Ground-state energy of soft matter in 4 dimensions with the flat-topped repulsion exp(−(r/0.8)⁴)

Identical classical particles lie in 4 dimensions at mean density 1, with the pair energy v(r) = exp(−(r/0.8)⁴). They may coincide. Bound e₀, the infimum of the energy per particle e over all periodic configurations, with any cell and any number of particles in it.

Bounds are rounded outwards (lower ones down, upper ones up). Unless stated otherwise, gaps come from the printed bounds, and shares of the gap are rounded so that they add up.

Poisson summation gives, for any smooth and rapidly falling radial h,
e = [ĥ(0) − h(0)]/2 + ½ Σ n (v − h)(r) + ½ Σ m ĥ(k),
where n is the mean number of partners at distance r, m ≥ 0 is the Bragg intensity at |k| > 0 (1 for each reciprocal vector of a lattice), and transforms use exp(−2πik·x). The first term is Cohn and Kumar's bound if h ≤ v and ĥ ≥ 0. Numerically v̂(0) = 2.021, and v̂ dips to −0.041 at k = 1.20, so h = v isn't allowed. The D₄ crystal has its first Bragg shell at 1.189, and putting that at the dip would take (1.189/1.20)⁴ = 0.96 particles per site.

The best trial crystal from a wider scan, and four of its rivals, with each pair on a site costing v(0) = 1. Both v and e use the unrounded r, and e covers all shells, with the tail bounded.
crystal | per site | first three r (n) on other sites | v(r) | e, at most
D₄ | 1 | 1.189 (24), 1.682 (24), 2.06 (96) | 0.00758, 3.3×10⁻⁹, <10⁻¹² | 0.0910
A₄ | 1 | 1.156 (20), 1.636 (30), 2.003 (60) | 0.0127, 2.6×10⁻⁸, <10⁻¹² | 0.1269
A₄* | 1 | 1.094 (10), 1.34 (20), 1.729 (20) | 0.0304, 0.000385, 3.3×10⁻¹⁰ | 0.1558
D₄ | 2 | 1.414 (48), 2 (48), 2.449 (192) | 5.74×10⁻⁵, <10⁻¹², <10⁻¹² | 0.502
A₄ | 2 | 1.375 (40), 1.945 (60), 2.382 (120) | 0.000161, <10⁻¹², <10⁻¹² | 0.504

A certificate of degree 3. With x = πr² and y = πk², the transform takes x, x², x³ times e⁻ˣ to 2 − y, 6 − 6y + y², 24 − 36y + 12y² − y³ times e⁻ʸ. So
h = (0.541 + 0.0661x + 0.0847x² − 0.0218x³) e⁻ˣ has
ĥ = (0.6582 + 0.2105y − 0.1769y² + 0.0218y³) e⁻ʸ.
Interval arithmetic proves h ≤ v and ĥ ≥ 0. It's nearly tight at r = 1.23 (v = 0.003742, h = 0.003691) and k = 1.23 (ĥ = 2.7×10⁻⁵). With ĥ(0) = 0.65820 it gives e₀ ≥ 0.058.

Higher degrees, verified in the same way, with the best of five widths. Gaps are relative to the upper bound. The shells (uncertified) are the first with a weight over 0.001 in the relaxed optimum, the cheapest n, m ≥ 0 that obey Poisson's formula to that degree. No configuration need have them.
degree | x/πr² | r (n) | k (m) | lower bound | gap | seconds (for that width)
3 | 1 | 1.227 (30.4) | 1.227 (30.4) | 0.0597 | 34% | 0.06
7 | 1 | 1.207 (26.9), 1.937 (101) | 1.206 (26.9), 1.938 (101) | 0.0761 | 16% | 0.07
15 | 1 | 1.204 (26.4), 1.893 (76.9), 2.325 (95.9) | 1.204 (26.4), 1.893 (76.9) | 0.0783 | 14% | 0.1
27 | 1 | 1.204 (26.4), 1.89 (75.8), 2.307 (89.4) | 1.204 (26.4), 1.89 (75.8) | 0.0784 | 14% | 0.2
41 | 1.5 | 1.204 (26.4), 1.89 (75.7), 2.306 (89.2) | 1.204 (26.4), 1.89 (75.7) | 0.0784 | 14% | 0.4
So 0.0784 ≤ e₀ ≤ 0.0910.

The gap, from unrounded values, shell by shell in the best trial state:
shell | n or m | share of gap
r = 1.189 | 24 | 7.8%
r = 1.682 | 24 | 44.1%
r = 2.06 | 96 | 6.7%
k = 1.189 | 24 | 2.8%
k = 1.682 | 24 | 31.8%
k = 2.06 | 96 | 6.0%
Farther shells supply 0.8%.

The last h also proves e₀ ≥ 0.40206ρ − 0.32366 at every density ρ.